Overlapping pair projectors on a graph of eight sites and nine bonds

Each site has d states, and Pᵢⱼ projects two sites on the pair state (i,j) = Σₖ|kk⟩/√d. Enclose the lowest eigenvalue E₀ of
  (a) H = −P₁₂ − P₁₃ − 2P₂₄ − 2P₃₄ − 2P₄₅ − 2P₅₆ − 2P₅₇ − P₆₈ − P₇₈, with d = 3
  (b) H = −4P₁₂ − 4P₁₃ − P₂₄ − P₃₄ − 4P₄₅ − P₅₆ − P₅₇ − 4P₆₈ − 4P₇₈, with d = 4
  (c) H = −4P₁₂ − 4P₁₃ − 3P₂₄ − 3P₃₄ − 3P₄₅ − 3P₅₆ − 3P₅₇ − 4P₆₈ − 4P₇₈, with d = 5

Bounds, including intermediate ones, are rounded outwards (lower ones down, upper ones up). Percentages come from the rounded numbers as printed.

(a) Giving each term its own lowest eigenvalue, E₀ ≥ −14. Two projectors that share a site obey PP′P = P/d², so their ranges overlap by 1/d. Divide each bond's coupling into weights w for its two ends. Around one site, Σ wP is then at most the top eigenvalue of the Gram matrix with diagonal w and other entries √(ww′)/d. That matrix is diagonal plus rank one, so a number λ, no less than any w, is at least that eigenvalue if Σ w/(dλ − (d − 1)w) ≤ 1. Split −H into the left sides of
  P₁₂ + P₁₃ ≤ 4/3, as 1/2 + 1/2 = 1
  2P₂₄ + 2P₃₄ + P₄₅ ≤ 2.91, as 2/4.73 + 2/4.73 + 1/6.73 ≤ 0.9943
  P₄₅ + 2P₅₆ + 2P₅₇ ≤ 2.91, as 1/6.73 + 2/4.73 + 2/4.73 ≤ 0.9943
  P₆₈ + P₇₈ ≤ 4/3, as 1/2 + 1/2 = 1
So E₀ ≥ −1273/150 ≥ −8.4867.

For an upper bound, take a + b + c with a = (1,2)(3,4)(5,6)(7,8), b = (1,2)(3,4)(5,7)(6,8), c = (1,3)(2,4)(5,6)(7,8). Two such products, drawn together, form loops, and overlap by d^(loops − pairs). Pᵢⱼ multiplies that by 1 if i and j are an odd number of steps apart on a loop, by 1/d if an even number, and by 1/d² if on different loops. So
  ⟨a|H|a⟩ = −(6 + 8/9) = −62/9
  ⟨a|b⟩ = 1/3, ⟨a|H|b⟩ = −(1/3)(9 + 5/9) = −86/27
  ⟨a|c⟩ = 1/3, ⟨a|H|c⟩ = −(1/3)(9 + 5/9) = −86/27
  ⟨b|H|b⟩ = −(6 + 8/9) = −62/9
  ⟨b|c⟩ = 1/9, ⟨b|H|c⟩ = −(1/9)(12 + 2/9) = −110/81
  ⟨c|H|c⟩ = −(6 + 8/9) = −62/9
and ⟨H⟩ = [−62/9 + 2·(−86/27) + 2·(−86/27) − 62/9 + 2·(−110/81) − 62/9]/[1 + 2·(1/3) + 2·(1/3) + 1 + 2·(1/9) + 1] = −2926/369 ≤ −7.9295.

Hence −8.4867 ≤ E₀ ≤ −7.9295, a gap of 8.7% of the trial energy's depth below the spectrum's mean (at −14/9). Numerically (uncertified) E₀ ≈ −8.3399, so the upper bound has 74% of the slack.

(b) Term by term, E₀ ≥ −24. Split −H into the left sides of
  4P₁₂ + 4P₁₃ ≤ 5, as 4/8 + 4/8 = 1
  P₂₄ + P₃₄ + 2P₄₅ ≤ 2.25, as 1/6 + 1/6 + 2/3 = 1
  2P₄₅ + P₅₆ + P₅₇ ≤ 2.25, as 2/3 + 1/6 + 1/6 = 1
  4P₆₈ + 4P₇₈ ≤ 5, as 4/8 + 4/8 = 1
So E₀ ≥ −29/2 = −14.5.

For an upper bound, take a + b + c with a = (1,2)(3,6)(4,5)(7,8), b = (1,2)(3,7)(4,5)(6,8), c = (1,3)(2,6)(4,5)(7,8). So
  ⟨a|H|a⟩ = −(12 + 12/16) = −51/4
  ⟨a|b⟩ = 1/4, ⟨a|H|b⟩ = −(1/4)(16 + 8/16) = −33/8
  ⟨a|c⟩ = 1/4, ⟨a|H|c⟩ = −(1/4)(16 + 8/16) = −33/8
  ⟨b|H|b⟩ = −(12 + 12/16) = −51/4
  ⟨b|c⟩ = 1/16, ⟨b|H|c⟩ = −(1/16)(20 + 4/16) = −81/64
  ⟨c|H|c⟩ = −(12 + 12/16) = −51/4
and ⟨H⟩ = [−51/4 + 2·(−33/8) + 2·(−33/8) − 51/4 + 2·(−81/64) − 51/4]/[1 + 2·(1/4) + 2·(1/4) + 1 + 2·(1/16) + 1] = −611/44 ≤ −13.8863.

Hence −14.5 ≤ E₀ ≤ −13.8863, a gap of 5.0% of the trial energy's depth below the spectrum's mean (at −3/2).

(c) Term by term, E₀ ≥ −31. Split −H into the left sides of
  4P₁₂ + 4P₁₃ ≤ 4.8, as 4/8 + 4/8 = 1
  3P₂₄ + 3P₃₄ + (3/2)P₄₅ ≤ 3.76, as 3/6.8 + 3/6.8 + 1.5/12.8 ≤ 0.9996
  (3/2)P₄₅ + 3P₅₆ + 3P₅₇ ≤ 3.76, as 1.5/12.8 + 3/6.8 + 3/6.8 ≤ 0.9996
  4P₆₈ + 4P₇₈ ≤ 4.8, as 4/8 + 4/8 = 1
So E₀ ≥ −17.12.

For an upper bound, take a + b + c with a = (1,2)(3,4)(5,6)(7,8), b = (1,2)(3,4)(5,7)(6,8), c = (1,3)(2,4)(5,6)(7,8). So
  ⟨a|H|a⟩ = −(14 + 17/25) = −367/25
  ⟨a|b⟩ = 1/5, ⟨a|H|b⟩ = −(1/5)(21 + 10/25) = −107/25
  ⟨a|c⟩ = 1/5, ⟨a|H|c⟩ = −(1/5)(21 + 10/25) = −107/25
  ⟨b|H|b⟩ = −(14 + 17/25) = −367/25
  ⟨b|c⟩ = 1/25, ⟨b|H|c⟩ = −(1/25)(28 + 3/25) = −703/625
  ⟨c|H|c⟩ = −(14 + 17/25) = −367/25
and ⟨H⟩ = [−367/25 + 2·(−107/25) + 2·(−107/25) − 367/25 + 2·(−703/625) − 367/25]/[1 + 2·(1/5) + 2·(1/5) + 1 + 2·(1/25) + 1] ≤ −16.3426.

Hence −17.12 ≤ E₀ ≤ −16.3426, a gap of 5.1% of the trial energy's depth below the spectrum's mean (at −31/25).